A sum of squares for two coupled anharmonic coordinates

(a) A particle in two dimensions has H = −∇² + V with V = 4x⁴ − x³y + x²y² + y⁴ − x²/2 (ħ²/2m = 1). E₀ is its lowest energy. Enclose E₀ between a sum of squares and a Gaussian.
(b) As in (a), with V = 4x⁴ − x³y + x²y² + 2y⁴ − x²/2.
(c) As in (a), with V = 4x⁴ − x³y + x²y² + 4y⁴ − x²/2.

Bounds are rounded outwards (lower ones down, upper ones up). Gaps and percentages come from the rounded numbers as printed.

(a) For any real vector field W, H = ΣAᵢ†Aᵢ + U with Aᵢ = ∂ᵢ + Wᵢ and U = V + div W − |W|². So E₀ ≥ min U.

W = (x, y) has div W = 2 and |W|² = x² + y², so
  U = 4x⁴ − x³y + x²y² + y⁴ − 3x²/2 − y² + 2
    = 4(x² − xy/8 − 3/16)² + (y² − 1/2)² + (15/16)(xy − 1/10)² + 8/5
and E₀ ≥ 8/5 = 1.6.

W = (3x/2, y) has div W = 5/2 and |W|² = 9x²/4 + y², so
  U = 4x⁴ − x³y + x²y² + y⁴ − 11x²/4 − y² + 5/2
    = 4(x² − xy/8 − 11/32)² + (y² − 1/2)² + (15/16)(xy − 11/60)² + 419/240
and E₀ ≥ 419/240 > 1.74.

Upper bound. Let ψ² be Gaussian with covariance C = [[α, κ], [κ, β]] and mean 0, so that its kinetic energy is tr C⁻¹/4. Here ⟨V⟩ = 12α² − 3ακ + αβ + 2κ² + 3β² − α/2. With α = 1/4, β = 1/3 and κ = 1/60, E₀ ≤ (300/299 + 225/299) + (3/4 − 1/80 + 151/1800 + 1/3 − 1/8) < 2.79.

So 1.74 ≤ E₀ ≤ 2.79, a gap of 39% of the zero-point energy (2.72). Numerically (uncertified) E₀ ≈ 2.705. On the same scale the lower bounds 1.60 and 1.74 miss it by 41% and 35%, and the upper by 3.1%.

(b) W = (3x/2, 3y/2) has div W = 3 and |W|² = 9x²/4 + 9y²/4, so
  U = 4x⁴ − x³y + x²y² + 2y⁴ − 11x²/4 − 9y²/4 + 3
    = 4(x² − xy/8 + y²/16 − 11/32)² + (127/64)(2xy/127 + y² − 133/254)² + (111/254)(xy − 79/222)² + 214/111
and E₀ ≥ 214/111 > 1.92.

Upper bound. Here ⟨V⟩ = 12α² − 3ακ + αβ + 2κ² + 6β² − α/2. With α = 1/4, β = 1/4 and κ = 0, E₀ ≤ (1 + 1) + (3/4 + 1/16 + 3/8 − 1/8) = 49/16 < 3.07.

So 1.92 ≤ E₀ ≤ 3.07, a gap of 39% of the zero-point energy (2.98). Numerically (uncertified) E₀ ≈ 2.965. On the same scale the lower bound misses it by 35%, and the upper by 3.5%.

(c) W = (3x/2, 3y/2) has div W = 3 and |W|² = 9x²/4 + 9y²/4, so
  U = 4x⁴ − x³y + x²y² + 4y⁴ − 11x²/4 − 9y²/4 + 3
    = 4(x² − xy/8 + y²/16 − 11/32)² + (255/64)(2xy/255 + y² − 133/510)² + (223/510)(xy − 167/446)² + 979/446
and E₀ ≥ 979/446 > 2.19.

Upper bound. Here ⟨V⟩ = 12α² − 3ακ + αβ + 2κ² + 12β² − α/2. With α = 1/5, β = 1/5 and κ = 0, E₀ ≤ (5/4 + 5/4) + (12/25 + 1/25 + 12/25 − 1/10) = 17/5 = 3.4.

So 2.19 ≤ E₀ ≤ 3.40, a gap of 36% of the zero-point energy (3.32). Numerically (uncertified) E₀ ≈ 3.300. On the same scale the lower bound misses it by 33%, and the upper by 3.0%.